Ground-state energy of soft matter in 4 dimensions with the flat-topped repulsion exp(−(r/0.95)⁸)

Identical classical particles lie in 4 dimensions at mean density 1, with the pair energy v(r) = exp(−(r/0.95)⁸). They may coincide. Bound e₀, the infimum of the energy per particle e over all periodic configurations, with any cell and any number of particles in it.

Bounds are rounded outwards (lower ones down, upper ones up) after allowing for numerical error, which can move even a round value. Unless stated otherwise, gaps come from the printed bounds.

Poisson summation gives, for any smooth and rapidly falling radial h,
e = [ĥ(0) − h(0)]/2 + ½ Σ n (v − h)(r) + ½ Σ m ĥ(k),
where n is the mean number of partners at distance r, m ≥ 0 is the Bragg intensity at |k| > 0 (1 for each reciprocal vector of a lattice), and transforms use exp(−2πik·x). The first term is Cohn and Kumar's bound if h ≤ v and ĥ ≥ 0. Numerically v̂(0) = 3.562, and v̂ dips to −0.15 at k = 1.08, so h = v isn't allowed. The D₄ crystal has its first Bragg shell at 1.189, and putting that at the dip would take (1.189/1.08)⁴ = 1.5 particles per site.

The best trial crystal from a wider scan, and four of its rivals, with each pair on a site costing v(0) = 1. Both v and e use the unrounded r, and e covers all shells, with the tail bounded.
crystal | per site | first three r (n) on other sites | v(r) | e, at most
D₄ | 1 | 1.189 (24), 1.682 (24), 2.06 (96) | 0.00241, <10⁻¹², <10⁻¹² | 0.0289
A₄ | 1 | 1.156 (20), 1.636 (30), 2.003 (60) | 0.00804, <10⁻¹², <10⁻¹² | 0.0804
A₄* | 1 | 1.094 (10), 1.34 (20), 1.729 (20) | 0.0456, 1.63×10⁻⁷, <10⁻¹² | 0.229
D₄ | 2 | 1.414 (48), 2 (48), 2.449 (192) | 3.4×10⁻¹¹, <10⁻¹², <10⁻¹² | 0.501
A₄ | 2 | 1.375 (40), 1.945 (60), 2.382 (120) | 4.2×10⁻⁹, <10⁻¹², <10⁻¹² | 0.501

A certificate of degree 3. With x = πr² and y = πk², the transform takes x, x², x³ times e⁻ˣ to 2 − y, 6 − 6y + y², 24 − 36y + 12y² − y³ times e⁻ʸ. So
h = (0.201 + 0.0167x + 0.0333x² − 0.00923x³) e⁻ˣ has
ĥ = (0.21268 + 0.11578y − 0.07746y² + 0.00923y³) e⁻ʸ.
Interval arithmetic proves h ≤ v and ĥ ≥ 0. It's nearly tight at r = 1.23 (v = 0.0003719, h = 0.0003589) and k = 1.23 (ĥ = 3.6×10⁻⁵). With ĥ(0) = 0.21268 it gives e₀ ≥ 0.005.

Higher degrees, verified in the same way, with the best of five widths. Gaps are relative to the upper bound. The shells (uncertified) are the first with a weight over 0.001 in the relaxed optimum, the cheapest n, m ≥ 0 that obey Poisson's formula to that degree. No configuration need have them.
degree | x/πr² | r (n) | k (m) | lower bound | gap | seconds (for that width)
3 | 1 | 1.227 (30.4) | 1.227 (30.4) | 0.0064 | 78% | 0.07
7 | 1 | 1.207 (26.9), 1.937 (101) | 1.206 (26.9), 1.938 (101) | 0.0154 | 47% | 0.07
15 | 1 | 1.204 (26.4), 1.893 (76.9), 2.325 (95.9) | 1.204 (26.4), 1.893 (76.9) | 0.0170 | 41% | 0.1
27 | 1 | 1.204 (26.4), 1.89 (75.8), 2.307 (89.4) | 1.204 (26.4), 1.89 (75.8) | 0.0171 | 41% | 0.2
41 | 1.5 | 1.204 (26.4), 1.89 (75.7), 2.306 (89.2) | 1.204 (26.4), 1.89 (75.7) | 0.0171 | 41% | 0.3
So 0.0171 ≤ e₀ ≤ 0.0289.

The gap, from unrounded values, shell by shell in the best trial state:
shell | n or m | share of gap
r = 1.189 | 24 | 22.3%
r = 1.682 | 24 | 38.8%
r = 2.06 | 96 | 5.6%
k = 1.189 | 24 | 2.2%
k = 1.682 | 24 | 25.6%
k = 2.06 | 96 | 4.9%
Farther shells supply 0.6%.

The last h also proves e₀ ≥ 0.2279ρ − 0.2108 at every density ρ.